Raising a lower bound a few operators at a time: two C–H σ bonds and one C–Se σ bond of methaneselenol with its C–H5 bond stretched to 1.40 Å

Methaneselenol (CH₄Se, SMILES C[SeH]), with its C–H5 bond stretched from 1.09 to 1.40 Å. Bond lengths in Å: C–Se 1.96; C–H4 1.09. We keep 6 electrons in 6 delocalized RHF/def2-SVP orbitals, named by their main parts, and freeze the other 38. Filled in the mean field: 1 = σ(C–H4) + σ(C–Se) + σ(C–H5), 2 = σ(C–H4) − σ(C–Se), 3 = σ(C–Se) − σ(C–H5). Empty: 4 = σ*(C–Se), 5 = σ*(C–H5), 6 = σ*(C–H4).

Let a_p and b_p remove an up and a down electron from orbital p, and E_pq = a_p†a_q + b_p†b_q. Then H = Σ h_pq E_pq + ½ Σ (pq|rs) (E_pq E_rs − δ_qr E_ps) is defined by these rounded integrals, with h_pq = h_qp and (pq|rs) = (qp|rs) = (rs|pq). Any others are set to zero. That can drop small repulsion integrals, apart from their mean field, which we add to h. With that and the rounding, this H is only a model of the active space. Energies are in millihartree.
h11 = −2983, h22 = −2606, h33 = −2484, h44 = −1965, h55 = −2089, h66 = −1996, h12 = −91, h13 = −1, h14 = −313, h15 = −90, h16 = −229, h23 = −26, h24 = 286, h25 = −41, h26 = −177, h34 = −52, h35 = 331, h45 = −32, h46 = −30
(11|11) = 551, (11|22) = 480, (11|33) = 418, (11|44) = 422, (11|55) = 432, (11|66) = 526, (22|22) = 474, (22|33) = 378, (22|44) = 410, (22|55) = 388, (22|66) = 482, (33|33) = 487, (33|44) = 367, (33|55) = 499, (33|66) = 382, (44|44) = 446, (44|55) = 377, (44|66) = 369, (55|55) = 548, (55|66) = 411, (66|66) = 627
(12|12) = 118, (13|13) = 72, (14|14) = 62, (15|15) = 36, (16|16) = 77, (23|23) = 29, (24|24) = 66, (25|25) = 17, (26|26) = 86, (34|34) = 32, (35|35) = 132, (36|36) = 19, (45|45) = 40, (46|46) = 20, (56|56) = 21
(11|12) = 47, (11|13) = 24, (11|14) = 88, (11|15) = 21, (11|16) = 52, (11|24) = −62, (11|26) = 18, (11|35) = −91, (11|46) = 18, (22|12) = 21, (22|13) = 31, (22|14) = 56, (22|15) = 18, (22|16) = 22, (22|24) = −56, (22|26) = 25, (22|35) = −83, (22|45) = −16, (33|13) = −59, (33|14) = 49, (33|16) = 48, (33|23) = 26, (33|24) = −53, (33|25) = 20, (33|26) = 50, (33|34) = 36, (33|45) = 40, (44|12) = −55, (44|13) = 22, (44|14) = 64, (44|15) = 20, (44|16) = 52, (44|23) = −20, (44|24) = −37, (44|26) = 55, (44|35) = −65, (44|36) = 23, (44|45) = −16, (55|13) = −64, (55|14) = 60, (55|16) = 64, (55|23) = 29, (55|24) = −68, (55|25) = 30, (55|26) = 66, (55|34) = 47, (55|35) = −18, (55|45) = 45, (66|12) = 119, (66|13) = 30, (66|14) = 73, (66|15) = 16, (66|23) = 29, (66|24) = −83, (66|26) = −16, (66|34) = 19, (66|35) = −113
(12|16) = −15, (12|23) = 27, (12|24) = −15, (12|26) = −36, (12|34) = 18, (12|35) = −22, (12|36) = −20, (12|56) = 17, (13|15) = −18, (13|23) = −22, (13|25) = −15, (13|26) = −18, (13|35) = −32, (13|45) = −41, (14|16) = 30, (14|24) = −47, (14|26) = 23, (14|35) = −43, (15|34) = −17, (15|35) = −33, (15|56) = 16, (16|26) = 63, (16|35) = −27, (16|36) = 17, (23|24) = −16, (23|45) = 23, (24|26) = −23, (24|34) = −19, (24|35) = 40, (25|34) = 17, (26|35) = −26, (26|36) = 22, (26|46) = −21, (34|35) = 16, (35|45) = 37, (36|56) = −16

E₀ is the lowest energy of this finite-basis H for 6 electrons with total spin 0. ⟨H⟩ is linear in the moments γ_pq = ⟨E_pq⟩ and Γ(pq|rs) = ⟨E_pq E_rs⟩ − δ_qr γ_ps, the spin-free one- and two-electron reduced density matrices (RDMs). As H is real, we can take the state to be real, with γ_pq = γ_qp and Γ(pq|rs) = Γ(rs|pq) = Γ(qp|sr). Minimizing ⟨H⟩ over all values of the moments that meet a chosen set of necessary conditions is a semidefinite program, and gives a lower bound (the variational 2-RDM method, or bootstrap).

Our operators are the excitations E_pq, the triplet excitations M_pq = √6 b_p†a_q, the singlet pairs S_pq = b_q a_p + b_p a_q, the triplet pairs T_pq = √6 a_q a_p, the hole pairs S† and T†, and c_p = √2 a_p and c†. The square roots only clear fractions. Averaging a state over all directions of its spin leaves γ and Γ unchanged, so we always do so, for trial states too. Then γ and Γ determine the averages of our operators' products. Normal ordering gives
⟨E_pq†E_rs⟩ = δ_pr γ_qs + Γ(qp|rs)
⟨M_pq†M_rs⟩ = 3δ_pr γ_qs − Γ(qp|rs) − 2Γ(qs|rp)
⟨S_pq†S_rs⟩ = Γ(pr|qs) + Γ(ps|qr)
For holes, add 2δ_pq w_rs + 2δ_rs w_pq − δ_ps w_rq − δ_rq w_ps to each Γ(pq|rs), where w = δ − γ.

The N-representability conditions that we impose are:
- Sum rules, two for the number of electrons and one for the total spin: Σ γ_pp = 6, Σ_r Γ(pq|rr) = 5γ_pq and Σ_r Γ(pr|rq) = −γ_pq.
- Box bounds: 0 ≤ γ_pp ≤ 2, 0 ≤ Γ(pp|qq) ≤ 4, and any other γ is within ±1 and Γ within ±2.
- ⟨A†A⟩ ≥ 0 for each single operator A above.
- The square O†O has ⟨O†O⟩ ≥ 0 for every real combination O of the operators in a chosen basis, so that their moment matrix ⟨A†B⟩ is positive semidefinite. It has a block for each type of operator, and the constant 1 counts as type E. Complete blocks give the P (S, T), Q (S†, T†) and G (E, M) conditions.

This H is small enough to diagonalize, so we do that first. To make a trial state, we take the main kets of the exact lowest state, and optimize and round their amplitudes. This trial state, which we don't normalize, gives an upper bound. In its kets, pq creates the singlet pair a_p†b_q† + a_q†b_p†, and pp creates a_p†b_p†.
ψ = 500|11 22 33⟩ − 60|11 22 55⟩ − 29|11 33 44⟩ − 26|11 33 66⟩ − 19|12 33 44⟩ + 19|12 33 66⟩ − 19|22 33 66⟩ − 18|22 33 44⟩ − 14|11 22 44⟩ − 14|13 22 55⟩ + 12|11 23 45⟩ − 10|11 22 45⟩ − 9|11 23 44⟩ − 9|13 22 45⟩ − 9|22 33 55⟩ − 8|22 33 46⟩ + 7|11 23 66⟩ + 7|11 33 46⟩ + 6|11 26 35⟩ + 6|13 22 66⟩ + 6|16 22 35⟩ + 5|11 44 55⟩ + 5|14 22 35⟩ − 4|11 22 66⟩ − 4|11 24 35⟩ − 4|11 33 55⟩ + 4|12 44 55⟩ − 4|14 26 33⟩ + 4|33 44 66⟩ + 3|11 55 66⟩ − 3|12 55 66⟩ + 3|22 44 55⟩ + 3|22 55 66⟩
Its energy is U ≈ −10024.000, and its correlation energy, counted from its first ket, is 56. The orbitals hold 1.98, 1.98, 1.96, 0.03, 0.04 and 0.02 electrons, each rounded separately. By the gap we mean U minus the lower bound, and by a gain or loss a rise or fall of the lower bound. We also solve with complete blocks beforehand, and use that bound and E₀ to judge our progress and decide when to stop.

We start with the operators that come nearest to annihilating ψ, those whose ⟨A†A⟩ in ψ is under 0.1 times its average over all states with this number and spin:
Block E: all but the constant, E11, E22, E33, E41, E42, E43, E51, E52, E53, E61, E62 and E63
Block M: all but M41, M42, M43, M51, M52, M53, M61, M62 and M63
Block S: all but S11, S12, S13, S22, S23 and S33
Block S†: all but S44†, S45†, S46†, S55†, S56† and S66†
Block T: all but T12, T13 and T23
Block T†: all but T45†, T46† and T56†
Block c: c4, c5, c6
Block c†: c1†, c2†, c3†
The bound is then −12884.

At each step we look for single operators or small groups that would rule out the current minimizer, and shortlist them, mainly by cheap estimates that use ψ. We try each candidate by solving again, and keep the one that raises the bound most per operator. Those that we show or work through are picked afterwards: the winner, and a sample that favours large gains and violations. Choices are made before rounding, and ties or very near ties are broken arbitrarily. Gains, losses and computed bounds follow from the rounded gaps, so a very small gain or loss shows as zero. Moments, matrix entries, weights and other diagnostics are each rounded from unrounded values, so they can disagree in the last digits, or show as zero when small. Numbers are computed in floating point unless they are called proved. Proved bounds are rounded outwards, and the windows between them come from the printed numbers, as do percentages. By the minimizer we mean the optimal moments, taken near their analytic centre if they aren't unique.

The dual solution is a certificate: it writes ⟨H⟩ as the bound plus nonnegative terms, such as weighted squares. A term's slack is its value in ψ, so the slacks add up to the gap and show where the bound, or ψ, falls short. In a tight certificate, an operator's square can therefore have a large weight only if the operator nearly annihilates ψ. A certificate's split into squares isn't unique, so squares that we quote in different places can come from different splits.

Step 1. The gap is 2860. We try 30 candidates, and show 10.
Slack in each block or other part of the certificate, leaving out any that rounds to zero: box bounds 2811, single operators 14, E 10, M 6, S 7, S† 8, T 2, T† 2.
Terms with most slack, taking at most one from each block: 126(2 + Γ(16|26)) has 243; 132(2 + Γ(35|35)) has 233; 94(2 − Γ(14|24)) has 181.
(a) The minimizer has Γ(15|34) = 2 (0.02 in ψ; coefficient −34 in ⟨H⟩, counting every term with this moment), Γ(14|35) = 2 (0.07 in ψ; coefficient −86 in ⟨H⟩), Γ(11|33) = 4, Γ(13|31) = −2, Γ(44|55) = 0 and Γ(45|54) = 0. For O = S45 − 0.8 S13,
⟨O†O⟩ = [Γ(44|55) + Γ(45|54)] + 0.64[Γ(11|33) + Γ(13|31)] − 1.6[Γ(14|35) + Γ(15|34)] = 0.00 + 1.28 − 6.40 = −5.12, against 1.1 in ψ.
Adding S13 would constrain Γ(14|35), Γ(15|35), Γ(16|35), Γ(15|34) and Γ(16|36), whose box-bound terms have slack 166 + 128 + 105 + 67 + 67 = 533. It gains 338.
(b) The minimizer has Γ(14|26) = −2 (−0.03 in ψ; coefficient 46 in ⟨H⟩) and Γ(16|26) = −2 (−0.07 in ψ; coefficient 126 in ⟨H⟩). For A = E14, B = E16 and C = E62,
⟨A†A⟩ = γ44 + Γ(14|41) = 0
⟨A†B⟩ = γ46 + Γ(14|61) = 0, ⟨B†B⟩ = γ66 + Γ(16|61) = 0
⟨A†C⟩ = Γ(14|26) = −2, ⟨B†C⟩ = Γ(16|26) = −2, ⟨C†C⟩ = γ22 + Γ(26|62) = 2
So O = A + B + C has ⟨O†O⟩ = −6.0, against 1.8 in ψ.
Adding E62 would constrain Γ(16|26), Γ(26|26), Γ(26|35), Γ(24|26) and 2 more, whose box-bound terms have slack 243 + 163 + 102 + 91 + 177 = 776. It gains 774.
(c) The minimizer has Γ(15|35) = 2 (0.05 in ψ; coefficient −66 in ⟨H⟩) and Γ(14|35) = 2 (0.07 in ψ; coefficient −86 in ⟨H⟩). For A = E14, B = E15 and C = E53,
⟨A†A⟩ = γ44 + Γ(14|41) = 0
⟨A†B⟩ = γ45 + Γ(14|51) = 0, ⟨B†B⟩ = γ55 + Γ(15|51) = 0
⟨A†C⟩ = Γ(14|35) = 2, ⟨B†C⟩ = Γ(15|35) = 2, ⟨C†C⟩ = γ33 + Γ(35|53) = 2
So O = A + B − C has ⟨O†O⟩ = −6.0, against 1.7 in ψ.
Adding E53 would constrain Γ(35|35), Γ(14|35), Γ(24|35), Γ(15|35) and 3 more, whose box-bound terms have slack 233 + 166 + 154 + 128 + 270 = 951. It gains 957.
Gains from other candidates: E22, E53 and E61 → 1523; M42 → 622; M52 → 291; M53 → 643; M62 → 593; S66† → 759; c1 and c2 → 8.
We keep E53, which moves an electron from σ(C–Se) − σ(C–H5) to σ*(C–H5).

Step 2. The gap is 1903. We try 29 candidates, and show 8.
Slack by part: box bounds 1850, E 31, M 11, S 4, S† 5, T 1, T† 1.
(a) The minimizer has Γ(14|24) = 2 (0.08 in ψ; coefficient −94 in ⟨H⟩), γ22 = 1.98, γ44 = 0.03, Γ(11|44) = 0.05, Γ(14|41) = −0.01, Γ(22|44) = 0.04 and Γ(24|42) = 0.00. For O = M14 + 0.6 M42,
⟨O†O⟩ = [3γ44 − 2Γ(11|44) − Γ(14|41)] + 0.36[3γ22 − 2Γ(22|44) − Γ(24|42)] − 3.6Γ(14|24) = 0.00 + 2.11 − 7.20 = −5.09, against 1.9 in ψ.
Adding M42 would constrain Γ(14|24), Γ(24|24), Γ(24|26), Γ(14|26) and 2 more, whose box-bound terms have slack 181 + 124 + 91 + 91 + 142 = 629. It gains 571.
(b) The minimizer has Γ(16|36) = −2 (−0.02 in ψ; coefficient 34 in ⟨H⟩) and Γ(16|26) = −2 (−0.07 in ψ; coefficient 126 in ⟨H⟩). For A = S12†, B = S13† and C = S66†,
⟨A†A⟩ = 2 − γ11 − γ22 + Γ(11|22) + Γ(12|21) = 0.00
⟨A†B⟩ = −γ23 + Γ(11|23) + Γ(12|31) = 0.00, ⟨B†B⟩ = 2 − γ11 − γ33 + Γ(11|33) + Γ(13|31) = 0.00
⟨A†C⟩ = 2Γ(16|26) = −4, ⟨B†C⟩ = 2Γ(16|36) = −4, ⟨C†C⟩ = 4 − 4γ66 + 2Γ(66|66) = 3.99
So O = A + B + C has ⟨O†O⟩ = −12, against 3.6 in ψ.
Adding S66† would constrain Γ(16|26), Γ(26|26), Γ(16|16), Γ(26|36) and 2 more, whose box-bound terms have slack 243 + 163 + 148 + 87 + 105 = 746. It gains 748.
(c) The minimizer has Γ(26|36) = −2 (−0.03 in ψ; coefficient 44 in ⟨H⟩) and Γ(16|26) = −2 (−0.07 in ψ; coefficient 126 in ⟨H⟩). For A = M16, B = M36 and C = M62,
⟨A†A⟩ = 3γ66 − 2Γ(11|66) − Γ(16|61) = 0.00
⟨A†B⟩ = −2Γ(13|66) − Γ(16|63) = 0.00, ⟨B†B⟩ = 3γ66 − 2Γ(33|66) − Γ(36|63) = 0.00
⟨A†C⟩ = −3Γ(16|26) = 6, ⟨B†C⟩ = −3Γ(26|36) = 6, ⟨C†C⟩ = 3γ22 − 2Γ(22|66) − Γ(26|62) = 5.94
So O = A + B − C has ⟨O†O⟩ = −18, against 5.3 in ψ.
Adding M62 would constrain Γ(16|26), Γ(26|26), Γ(24|26), Γ(14|26) and 3 more, whose box-bound terms have slack 243 + 163 + 91 + 91 + 91 = 679. It gains 576.
Gains from other candidates: E41 → 501; E62 → 665; M61 → 613; S12 → 421; S44† → 557.
We keep S66†, which puts a singlet pair into σ*(C–H4). The new certificate has S66† in the square of S12† + 0.68 S22† + 0.61 S11† + 0.18 S66† + …, with weight 171, and its cross terms with S66† supply all of the coefficient 126 of Γ(16|26) in ⟨H⟩.

In tables, O combines the new operators, and perhaps some already in the basis, so that its square has a negative average at the minimizer.

Step 3. The gap is 1155. We try 27 candidates, and show 10.
The off-diagonal moments that lower the minimizer's energy most, relative to ψ, are Γ(14|24) = 2 (0.08 in ψ; coefficient −94 in ⟨H⟩), Γ(24|24) = −2 (−0.11 in ψ; coefficient 66 in ⟨H⟩), Γ(14|14) = −2 (−0.07 in ψ; coefficient 62 in ⟨H⟩) and Γ(14|16) = −2 (−0.03 in ψ; coefficient 60 in ⟨H⟩).
The minimizer has Γ(24|34) = 2 (0.03 in ψ; coefficient −38 in ⟨H⟩), Γ(22|33) = 3.83, Γ(23|32) = −1.91 and Γ(44|44) = 0.00. For O = S44 − 0.8 S23,
⟨O†O⟩ = 2Γ(44|44) + 0.64[Γ(22|33) + Γ(23|32)] − 3.2Γ(24|34) = 0.00 + 1.23 − 6.40 = −5.17, against 1.2 in ψ.
Adding S23 would constrain Γ(24|34) and Γ(25|34), whose box-bound terms have slack 75 + 67 = 142. It gains 141.
Other candidates:
add | O | ⟨O†O⟩ | in ψ | gain
E41 | E14 + E26 + E41 | −6.0 | 1.8 | 494
E42 | E14 + E34 − E42 | −6.0 | 1.8 | 463
E61 | E14 + 0.6 E61 | −1.7 | 0.68 | 114
E62 | E14 + 0.6 E62 | −1.7 | 0.68 | 182
M41 | M14 + M16 − M41 | −18 | 5.3 | 452
M42 | M14 + M34 + M42 | −18 | 5.3 | 560
M52 | M25 − 0.6 M52 | −5.1 | 2.0 | 88
S11 | S11 + S44 + S55 | −12 | 3.7 | 296
S55† | S11† + 0.6 S55† | −3.4 | 1.3 | 113
We keep M42, which moves an electron from σ(C–H4) − σ(C–Se) to σ*(C–Se) and flips its spin.

Step 4. The gap is 595. We try 26 candidates, and show 12.
Slack by part: box bounds 517, E 35, M 25, S 3, S† 14, T† 1.
Terms with most slack: 62(2 + Γ(14|14)) has 120; 60(2 + Γ(14|16)) has 118.
(a) The minimizer has Γ(14|16) = −2 (−0.03 in ψ; coefficient 60 in ⟨H⟩), Γ(14|14) = −2 (−0.07 in ψ; coefficient 62 in ⟨H⟩), Γ(11|11) = 1.92, Γ(44|44) = 0.02, Γ(44|46) = −0.01, Γ(44|66) = 0.03 and Γ(46|64) = −0.01. For O = S11 + S44 + S46,
⟨O†O⟩ = 2Γ(11|11) + 2Γ(44|44) + [Γ(44|66) + Γ(46|64)] + 4Γ(14|14) + 4Γ(14|16) + 4Γ(44|46) = 3.84 + 0.04 + 0.02 − 8.00 − 8.00 − 0.04 = −12.14, against 3.6 in ψ.
Adding S11 would constrain Γ(14|14), Γ(14|16) and Γ(15|15), whose box-bound terms have slack 120 + 118 + 71 = 309. It gains 292.
(b) The minimizer has γ11 = 1.94, γ44 = 0.09 and γ66 = 0.04. For O = S11† + 0.8 S46†,
⟨O†O⟩ = [4 − 4γ11 + 2Γ(11|11)] + 0.64[2 − γ44 − γ66 + Γ(44|66) + Γ(46|64)] + 3.2Γ(14|16) = 0.08 + 1.21 − 6.40 = −5.11, against 1.2 in ψ.
Adding S46† would constrain Γ(14|16) and Γ(16|24), whose box-bound terms have slack 118 + 46 = 164. It gains 138.
(c) The minimizer has Γ(14|41) = −0.04 and Γ(16|61) = −0.01. For O = E16 + 0.6 E41,
⟨O†O⟩ = [γ66 + Γ(16|61)] + 0.36[γ11 + Γ(14|41)] + 1.2Γ(14|16) = 0.03 + 0.68 − 2.40 = −1.69, against 0.68 in ψ.
Adding E41 would constrain Γ(14|14) and Γ(14|16), whose box-bound terms have slack 120 + 118 = 238. It gains 278.
Gains from other candidates: E43 and E51 → 200; M41 → 326; M52 → 36; M61 → 110; M62 → 38; S13 → 61; S44† → 183; S45† → 74; T12 → 39.
We keep M41.

Step 5. The gap is 268.5. We try 25 candidates, and show 9.
Slack by part: box bounds 167, E 35, M 45, S 5, S† 15, T 1, T† 1.
(a) The minimizer has Γ(15|15) = −2 (−0.03 in ψ; coefficient 36 in ⟨H⟩), γ11 = 1.93, γ55 = 0.11 and Γ(15|51) = −0.07. For O = E15 + 0.6 E51,
⟨O†O⟩ = [γ55 + Γ(15|51)] + 0.36[γ11 + Γ(15|51)] + 1.2Γ(15|15) = 0.04 + 0.67 − 2.40 = −1.69, against 0.66 in ψ.
Adding E51 would constrain Γ(15|15), whose box-bound term has slack 71. It gains 72.4.
(b) The minimizer has Γ(11|11) = 1.91 and Γ(55|55) = 0.01. For O = S11† + 0.7 S55†,
⟨O†O⟩ = [4 − 4γ11 + 2Γ(11|11)] + 0.49[4 − 4γ55 + 2Γ(55|55)] + 2.8Γ(15|15) = 0.10 + 1.75 − 5.60 = −3.75, against 1.8 in ψ.
Adding S55† would constrain Γ(15|15) and Γ(25|25), whose box-bound terms have slack 71 + 34 = 105. It gains 115.9.
Gains from other candidates: M43 → 72.4; M51 → 72.8; M52 → 36.9; S11 → 70.4; S11 and S22 → 105.6; S22 → 35.3; S44† → 67.2.
We keep S55†, which puts a singlet pair into σ*(C–H5). To see why S33† and S55† go together, note that S33†|11 22 55⟩ = S55†|11 22 33⟩. These kets have amplitudes −60 and 500 in ψ, so they cancel in S33† + 0.12 S55†. Its square averages to 0.0067 in ψ, against 0.063 for S33† alone. The new certificate has S55† in the square of S33† − 0.57 S13† + 0.49 S11† + 0.25 S55† + …, with weight 74, and its cross terms with S55† supply all of the coefficient 36 of Γ(15|15) in ⟨H⟩.

Step 6. The gap is 152.6. We try 25 candidates, and show 8.
Terms with most slack: 32(2 + Γ(34|34)) has 62; the square of E14 − 0.96 E24 + 0.84 E26 − 0.83 E35 + … with weight 56 has 22; the square of M14 − 0.88 M35 − 0.68 M24 + 0.51 M33 + … with weight 32 has 18.
(a) The minimizer has Γ(34|34) = −2 (−0.05 in ψ; coefficient 32 in ⟨H⟩), γ33 = 1.90, γ44 = 0.09, Γ(33|33) = 1.87 and Γ(44|44) = 0.04. For O = S33† + 0.6 S44†,
⟨O†O⟩ = [4 − 4γ33 + 2Γ(33|33)] + 0.36[4 − 4γ44 + 2Γ(44|44)] + 2.4Γ(34|34) = 0.14 + 1.34 − 4.80 = −3.32, against 1.3 in ψ.
Adding S44† would constrain Γ(34|34), whose box-bound term has slack 62. It gains 68.4.
(b) For O = S44 + 0.6 S33,
⟨O†O⟩ = 2Γ(44|44) + 0.72Γ(33|33) + 2.4Γ(34|34) = 0.08 + 1.35 − 4.80 = −3.37, against 1.3 in ψ.
Adding S33 would constrain Γ(34|34), whose box-bound term has slack 62. It gains 62.2.
(c) The minimizer has Γ(33|44) = 0.14 and Γ(34|43) = −0.06. For O = M34 − 0.6 M43,
⟨O†O⟩ = [3γ44 − 2Γ(33|44) − Γ(34|43)] + 0.36[3γ33 − 2Γ(33|44) − Γ(34|43)] + 3.6Γ(34|34) = 0.05 + 1.97 − 7.20 = −5.18, against 1.9 in ψ.
Adding M43 would constrain Γ(34|34), whose box-bound term has slack 62. It gains 69.2.
Gains from other candidates: E41 → 18.8; E42 → 12.8; E43 → 66.1; M51 → 2.5; M52 → 1.4.
We keep M43, which moves an electron from σ(C–Se) − σ(C–H5) to σ*(C–Se) and flips its spin. The new certificate has M43 in the square of M15 − 0.96 M25 − 0.63 M34 + 0.25 M43 + …, with weight 34, and its cross terms with M43 supply all of the coefficient 32 of Γ(34|34) in ⟨H⟩.

If a square averages to −v at the minimizer, forcing it up to zero should raise the bound by about kv²/2, where k is its stiffness. A new operator often gains more than that, since it allows other squares too. One extra solve gives the stiffness of every square: 1/k = gᵀ(∇²Φ)⁻¹g, where g is the gradient of that average with respect to the independent moments, and Φ = −μ Σ log det is the interior-point solver's barrier, summed over the blocks and scalar inequalities, at the central path's point with μ = gap/200. These estimates can be a poor guide, so we leave them out at steps where box bounds account for much of the gap, and out of a step's table, or its set of worked examples, if that has an estimate far above the gap.

Step 7. The gap is 83.4. We try 30 candidates, and show 12.
Terms with most slack: the square of M16 − 0.61 M26 + 0.18 M24 − 0.18 M42 + … with weight 81 has 18; the square of E35 − 0.97 E16 − 0.97 E26 − 0.72 E14 + … with weight 54 has 17.
(a) The minimizer has Γ(14|26) = −0.55 (−0.03 in ψ; coefficient 46 in ⟨H⟩), γ11 = 1.93, γ66 = 0.06, Γ(14|41) = −0.05 and Γ(26|62) = 0.00. For O = E26 + 0.3 E41,
⟨O†O⟩ = [γ66 + Γ(26|62)] + 0.09[γ11 + Γ(14|41)] + 0.6Γ(14|26) = 0.060 + 0.169 − 0.330 = −0.101, against 0.17 in ψ.
Adding E41 would give the enlarged matrix the lowest eigenvalue −0.19, whose eigenvector's square has stiffness 380, which suggests a gain of 6.9. It gains 19.4.
(b) The minimizer has Γ(15|15) = −0.20 (−0.03 in ψ; coefficient 36 in ⟨H⟩), Γ(35|35) = −0.31 (−0.23 in ψ; coefficient 132 in ⟨H⟩), Γ(14|14) = −0.19 (−0.07 in ψ; coefficient 62 in ⟨H⟩), Γ(11|11) = 1.93, Γ(13|13) = 0.03, Γ(33|33) = 1.90, Γ(34|34) = −0.17, Γ(44|44) = 0.04, Γ(45|45) = −0.009 and Γ(55|55) = 0.025. For O = S55 + 0.6 S44 + 0.2 S11 + 0.2 S33,
⟨O†O⟩ = 2Γ(55|55) + 0.72Γ(44|44) + 0.08Γ(11|11) + 0.08Γ(33|33) + 2.4Γ(45|45) + 0.8Γ(15|15) + 0.8Γ(35|35) + 0.48Γ(14|14) + 0.48Γ(34|34) + 0.16Γ(13|13) = 0.39 (diagonal) − 0.60 (cross terms) = −0.21, against 0.14 in ψ.
Adding S11 and S33 would give eigenvalue −0.22 and stiffness 170, so we expect 4.1. They gain 8.8, and separately they gain 2.9 and 4.4.
(c) The minimizer has Γ(16|24) = 0.45 (0.02 in ψ; coefficient 0 in ⟨H⟩), γ22 = 1.93, γ66 = 0.065, Γ(16|61) = −0.005 and Γ(24|42) = −0.03. For O = E16 − 0.2 E42,
⟨O†O⟩ = [γ66 + Γ(16|61)] + 0.04[γ22 + Γ(24|42)] − 0.4Γ(16|24) = 0.060 + 0.076 − 0.180 = −0.044, against 0.080 in ψ.
Adding E42 would give eigenvalue −0.14 and stiffness 290, so we expect 2.8. It gains 11.3.
Gains from other candidates: E41, E61 and E62 → 38.4; E41 and E62 → 30.9; E62 → 18.7; M53 → 6.8; M61 → 2.6; S22 → 1.6; S33 → 4.4; S44† → 6.2; T12 → 0.7.
We keep E41. The new certificate has E41 in the square of E16 + 0.99 E26 − 0.6 E35 + 0.23 E41 + …, with weight 83, and its cross terms with E41 supply 37 of the coefficient 46 of Γ(14|26) in ⟨H⟩.

Step 8. The gap is 64.0. We try 29 candidates, and show 9.
Slack by part: E 22, M 24, S 2, S† 14, T 1, T† 1.
(a) The minimizer has Γ(15|34) = 0.29 (0.02 in ψ; coefficient −34 in ⟨H⟩) and Γ(35|35) = −0.32 (−0.23 in ψ; coefficient 132 in ⟨H⟩). For A = M35, B = M53 and C = M41,
⟨A†A⟩ = 3γ55 − 2Γ(33|55) − Γ(35|53) = 0.193
⟨A†B⟩ = −3Γ(35|35) = 0.964, ⟨B†B⟩ = 3γ33 − 2Γ(33|55) − Γ(35|53) = 5.73
⟨A†C⟩ = −Γ(14|35) − 2Γ(15|34) = −0.61, ⟨B†C⟩ = −2Γ(13|54) − Γ(14|53) = −0.06, ⟨C†C⟩ = 3γ11 − 2Γ(11|44) − Γ(14|41) = 5.73
So O = A − 0.2B + 0.1C has ⟨O†O⟩ = −0.026, against 0.088 in ψ.
Adding M53 would give eigenvalue −0.26 and stiffness 8.2, so we expect 0.3. It gains 7.8.
(b) The minimizer has Γ(26|26) = −0.27 (−0.10 in ψ; coefficient 86 in ⟨H⟩) and Γ(24|26) = 0.22 (0.03 in ψ; coefficient −46 in ⟨H⟩). For A = E26, B = E24, C = E53 and D = E62,
⟨A†A⟩ = γ66 + Γ(26|62) = 0.042
⟨A†B⟩ = γ46 + Γ(24|62) = −0.019, ⟨B†B⟩ = γ44 + Γ(24|42) = 0.053
⟨A†C⟩ = Γ(26|35) = 0.18, ⟨B†C⟩ = Γ(24|35) = −0.24, ⟨C†C⟩ = γ33 + Γ(35|53) = 1.91
⟨A†D⟩ = Γ(26|26) = −0.27, ⟨B†D⟩ = Γ(24|26) = 0.22, ⟨C†D⟩ = Γ(26|53) = −0.03, ⟨D†D⟩ = γ22 + Γ(26|62) = 1.92
So O = A − 0.8B − 0.2C + 0.2D has ⟨O†O⟩ = −0.065, against 0.095 in ψ.
Adding E62 would give eigenvalue −0.084 and stiffness 840, so we expect 3.0. It gains 11.5.
Gains from other candidates: E42, E61 and E62 → 25.7; E63 → 0.5; M61 → 1.2; M62 → 4.4; S11 and S33 → 7.3; S22 → 5.6; S45† → 7.5.
We keep E62, which moves an electron from σ(C–H4) − σ(C–Se) to σ*(C–H4).

Step 9. The gap is 52.5. We try 30 candidates, and show 11.
Terms with most slack: the square of E16 + 0.77 E26 − 0.7 E35 − 0.51 E24 + … with weight 108 has 10; the square of M14 − 0.94 M24 − 0.84 M35 − 0.73 M25 + … with weight 21 has 10; the square of S11† + 0.9 S33† + 0.64 S12† + 0.54 S22† + … with weight 60 has 6.
(a) The minimizer has Γ(15|34) = 0.32 (0.02 in ψ; coefficient −34 in ⟨H⟩) and Γ(34|35) = −0.15 (−0.04 in ψ; coefficient 32 in ⟨H⟩). For A = S13†, B = S33†, C = S45† and D = S55†,
⟨A†A⟩ = 2 − γ11 − γ33 + Γ(11|33) + Γ(13|31) = 0.02
⟨A†B⟩ = −2γ13 + 2Γ(13|33) = −0.021, ⟨B†B⟩ = 4 − 4γ33 + 2Γ(33|33) = 0.12
⟨A†C⟩ = Γ(14|35) + Γ(15|34) = 0.36, ⟨B†C⟩ = 2Γ(34|35) = −0.30, ⟨C†C⟩ = 2 − γ44 − γ55 + Γ(44|55) + Γ(45|54) = 1.94
⟨A†D⟩ = 2Γ(15|35) = 0.18, ⟨B†D⟩ = 2Γ(35|35) = −0.64, ⟨C†D⟩ = −2γ45 + 2Γ(45|55) = −0.02, ⟨D†D⟩ = 4 − 4γ55 + 2Γ(55|55) = 3.75
So O = A − 0.9B − 0.3C − 0.2D has ⟨O†O⟩ = −0.20, against 0.11 in ψ.
Adding S45† would give eigenvalue −0.14 and stiffness 550, so we expect 5.4. It gains 8.1.
(b) The minimizer has Γ(35|35) = −0.32 (−0.23 in ψ; coefficient 132 in ⟨H⟩) and Γ(24|35) = −0.22 (−0.08 in ψ; coefficient 80 in ⟨H⟩). For A = E35, B = E53 and C = E42,
⟨A†A⟩ = γ55 + Γ(35|53) = 0.068
⟨A†B⟩ = Γ(35|35) = −0.321, ⟨B†B⟩ = γ33 + Γ(35|53) = 1.91
⟨A†C⟩ = Γ(24|35) = −0.220, ⟨B†C⟩ = Γ(24|53) = 0.04, ⟨C†C⟩ = γ22 + Γ(24|42) = 1.93
So O = A + 0.17B + 0.1C has ⟨O†O⟩ = −0.0093, against 0.020 in ψ.
Adding E42 would give eigenvalue −0.076 and stiffness 1000, so we expect 2.9. It gains 6.4.
Gains from other candidates: E43 → 5.6; E61 → 7.5; M53 → 7.8; M62 → 1.6; S11 and S22 → 5.4; S11, S22 and S33 → 11.0; S22 → 3.2; S23 → 0.3; S44† → 6.0.
We keep S45†, which puts a singlet pair into σ*(C–Se) and σ*(C–H5).

Steps 10 to 17, showing only what we keep:
step | gap | add | O | ⟨O†O⟩ | in ψ | gain
10 | 44.4 | E61 | E16 + 0.8 E14 − 0.7 E35 + 0.2 E41 − 0.2 E53 + 0.2 E61 | −0.076 | 0.10 | 7.9
11 | 36.5 | E42 | E24 + 0.9 E35 + 0.2 E42 + 0.2 E53 | −0.070 | 0.044 | 7.9
12 | 28.57 | S44† | S33† + 0.6 S11† + 0.2 S44† + 0.2 S55† | −0.065 | 0.12 | 7.33
13 | 21.24 | S46† | S11† − 0.8 S22† + 0.2 S46† | −0.065 | 0.043 | 2.37
14 | 18.87 | S33 | S55 + 0.5 S66 + 0.2 S33 | −0.042 | 0.039 | 2.31
15 | 16.56 | M53 | M35 + 0.9 M24 − 0.2 M53 + 0.1 M41 − 0.1 M42 | −0.065 | 0.044 | 1.18
16 | 15.38 | M62 | M26 + 0.9 M35 + 0.4 M16 − 0.1 M53 − 0.1 M62 | −0.028 | 0.033 | 1.06
17 | 14.32 | S11, S22 | S66 + 0.8 S44 + 0.1 S11 + 0.1 S22 | −0.063 | 0.010 | 1.80

With 18 operators added, the bound is −10036.52 and the gap is 12.52. We stop here to keep the program small.

To judge what completing one block would gain, we can add up kv²/2 over the negative eigenvectors that it would have at the last minimizer:
block | lowest eigenvalue | Σ kv²/2 | gain
E | −0.017 | 1.2 | 4.15
M | −0.039 | 0.60 | 1.66
S | −0.032 | 0.85 | 1.71
S† | −0.0080 | 0.08 | 0.22
T | −0.00066 | 0.01 | 0.03
T† | −0.00052 | <0.01 | 0.01
Completing every block, which gives all of P, Q and G, would leave a gap of 6.52. Adding the T1 and T2 conditions as well, ⟨O†O + OO†⟩ ≥ 0 for every cubic O, would leave 0.971.

To see which of the first 16 choices still matter, we take each out of the final basis in turn:
operators | gain when added | loss if removed now
E53 | 957 | 25.5
S66† | 748 | 5.32
M42 | 560 | 2.43
M41 | 326 | 1.99
S55† | 115.9 | 8.69
M43 | 69.2 | 0.48
E41 | 19.4 | 6.06
E62 | 11.5 | 7.41
S45† | 8.1 | 4.08
E61 | 7.9 | 5.65
E42 | 7.9 | 7.66
S44† | 7.33 | 3.43
S46† | 2.37 | 1.29
S33 | 2.31 | 2.41
M53 | 1.18 | 1.85
M62 | 1.06 | 1.18

Call an orbital full if it holds over 1.5 electrons in ψ, empty if under 0.5, and otherwise half-full. This is what the bound loses when a whole class of operators is taken out of the basis, leaving aside the constant and any linear operators:
block | takes electrons from | puts them into | operators | loss
E | full | full | 6 | 6.13
E | empty | full | 9 | 282.8
E | full | empty | 5 | 278.9
E | empty | empty | 9 | 6.74
M | full | full | 9 | 2.25
M | empty | full | 9 | 3.94
M | full | empty | 5 | 3.44
M | empty | empty | 9 | 1.57
S | full, full | – | 3 | 4.30
S | empty, full | – | 9 | 1.75
S | empty, empty | – | 6 | 4.73
S† | – | full, full | 6 | 20.6
S† | – | empty, full | 9 | 2.37
S† | – | empty, empty | 5 | 18.6
T | empty, full | – | 9 | 1.35
T | empty, empty | – | 3 | 0.08
T† | – | full, full | 3 | 0.06
T† | – | empty, full | 9 | 0.33

The sum-of-squares certificate for the conditions that we chose, rounded to rational numbers and verified in exact arithmetic, proves E₀ ≥ −10036.53. These are some of its main squares:
weight | operator | slack
175 | E16 + 0.84 E26 + 0.31 E36 + 0.3 E14 + … | 1.3
128 | S13† − 0.58 S33† + 0.4 S12† + 0.19 S23† + … | 0.5
108 | E24 − 0.71 E14 + 0.54 E35 − 0.44 E34 + … | 0.7
100 | E12 + 0.62 E66 − 0.5 E44 + 0.4 E46 + … | 0.5
94 | S12† + 0.64 S11† + 0.35 S22† + 0.32 S33† + … | 0.3
29 | M24 − 0.93 M14 − 0.44 M34 + 0.44 M35 + … | 0.6
Since E16 takes an electron from the nearly empty σ*(C–H4), it nearly annihilates ψ, and its square averages to only 0.0078 there.
Since S13† puts an electron into the nearly full orbital 1, it nearly annihilates ψ, and its square averages to only 0.0082 there.

With the trial state, we have proved −10036.53 ≤ E₀ ≤ −10023.99, a window of 12.54, or 22% of ψ's correlation energy. Our earlier diagonalization gave E₀ ≈ −10024.88, so the lower bound is off by 11.65 and the upper by 0.89.